Rabi model with a Kerr term: third level of a sector

A doublet (σz = ±1, σ₊ = σ₋† = |↑⟩⟨↓|) couples to an untruncated oscillator a. In units of a's quantum,
H = a†a + 1.5σz + 0.2a†²a² + 1.5(a + a†)(σ₊ + σ₋).
Enclose the third-lowest eigenvalue E among the states that H connects to |0,↓⟩ (no quanta).

Bounds are rounded outwards (lower ones down, upper ones up). Gaps come from the printed numbers.

aσ₊ annihilates |0,↓⟩, and a†σ₊ and a†σ₋ alternately generate |0,↓⟩, |1,↑⟩, |2,↓⟩, |3,↑⟩, |4,↓⟩, …. In this chain d(n) = ⟨n|H|n⟩ and β(n) = ⟨n−1|H|n⟩², counting sites from 0.
|2j,↓⟩: d(2j) = 2j − 1.5 + 0.2(2j)(2j−1) = 0.8j² + 1.6j − 1.5, β(2j) = 2.25(2j).
|2j+1,↑⟩: d(2j+1) = (2j+1) + 1.5 + 0.2(2j+1)(2j) = 0.8j² + 2.4j + 2.5, β(2j+1) = 2.25(2j+1).
Thus d = −1.5, 2.5, 0.9, 5.7, 4.9, 10.5, 10.5, 16.9, … and β = 0, 2.25, 4.5, 6.75, 9, 11.25, 13.5, 15.75, ….

For any weight q > 0, a link can lower the energy by at most qψ(n)² + (β/q)ψ(n−1)², by a completed square. So H ≥ diag R, with R(n) = d(n) − q(n) − β(n+1)/q(n+1) and q(0) = 0. For the tail, q(2j) = 2j and q(2j+1) = 2j+1 give
R(2j) = 0.8j² + 1.6j − 1.5 − 2j − 2.25 = 0.8j² − 0.4j − 3.75,
R(2j+1) = 0.8j² + 2.4j + 2.5 − (2j+1) − 2.25 = 0.8j² + 0.4j − 0.75.
Beyond site 9, R(n) ≥ R(10) = 14.25 ≥ x = 1.721, so there the pivots of H − x, eliminated inwards by p(n) = d(n) − x − β(n+1)/p(n+1), are at least q(n). From q(10) = 10, rounding down:
p(9): 23.179 − 22.5/10 → 20.929
p(8): 15.979 − 20.25/20.929 → 15.011
p(7): 15.179 − 18/15.011 → 13.979
p(6): 8.779 − 15.75/13.979 → 7.652
p(5): 8.779 − 13.5/7.652 → 7.014
p(4): 3.179 − 11.25/7.014 → 1.575
p(3): 3.979 − 9/1.575 → −1.736
p(2): −0.821 + 6.75/1.736 → 3.067
p(1): 0.779 − 4.5/3.067 → −0.689
p(0): −3.221 + 2.25/0.689 → 0.044
With two negative pivots, Sylvester's law of inertia allows at most two levels below x, so E ≥ 1.721.

Cutting the chain after site 9 can only raise each level (Ritz). At x = 1.723, rounding up:
p(9): 23.177 → 23.177
p(8): 15.977 − 20.25/23.177 → 15.104
p(7): 15.177 − 18/15.104 → 13.986
p(6): 8.777 − 15.75/13.986 → 7.651
p(5): 8.777 − 13.5/7.651 → 7.013
p(4): 3.177 − 11.25/7.013 → 1.573
p(3): 3.977 − 9/1.573 → −1.744
p(2): −0.823 + 6.75/1.744 → 3.048
p(1): 0.777 − 4.5/3.048 → −0.699
p(0): −3.223 + 2.25/0.699 → −0.004
Three are negative, so E < 1.723.

Likewise, with more digits and enough sites to converge, for levels 1 to 4:
level | uncoupled | lower | upper
1 | −1.5 | −2.3154 | −2.3153
2 | 0.9 | −1.0290 | −1.0289
3 | 2.5 | 1.7225 | 1.7226
4 | 4.9 | 3.9890 | 3.9891
Levels 1 and 2 stay at least 1.28 apart.

Levels 2 to 4 have the mean spacing D ≈ 2.51. Each row is a separate certificate, whose pivots keep more digits than the worked ones.
last site kept | lower (pivots) | upper (chain cut there) | gap/D | time
2 | −1.35 (tail) | 4.24 | 2.2 | 3 ms
3 | −1.35 (tail) | 3.68 | 2.0 | 3 ms
5 | 1.66 | 1.90 | 0.096 | 3 ms
7 | 1.7201 | 1.7249 | 0.0019 | 2 ms
9 | 1.722567 | 1.722584 | 6.8e-6 | 2 ms
11 | 1.722577119 | 1.722577135 | 6.4e-9 | 3 ms
(tail): set by the least R further out.

The uncertified eigenvector's largest weights are 50% on |4,↓⟩, 14% on |3,↑⟩ and 13% on |1,↑⟩, with ⟨a†a⟩ ≈ 3.42 and ⟨σz⟩ ≈ −0.235.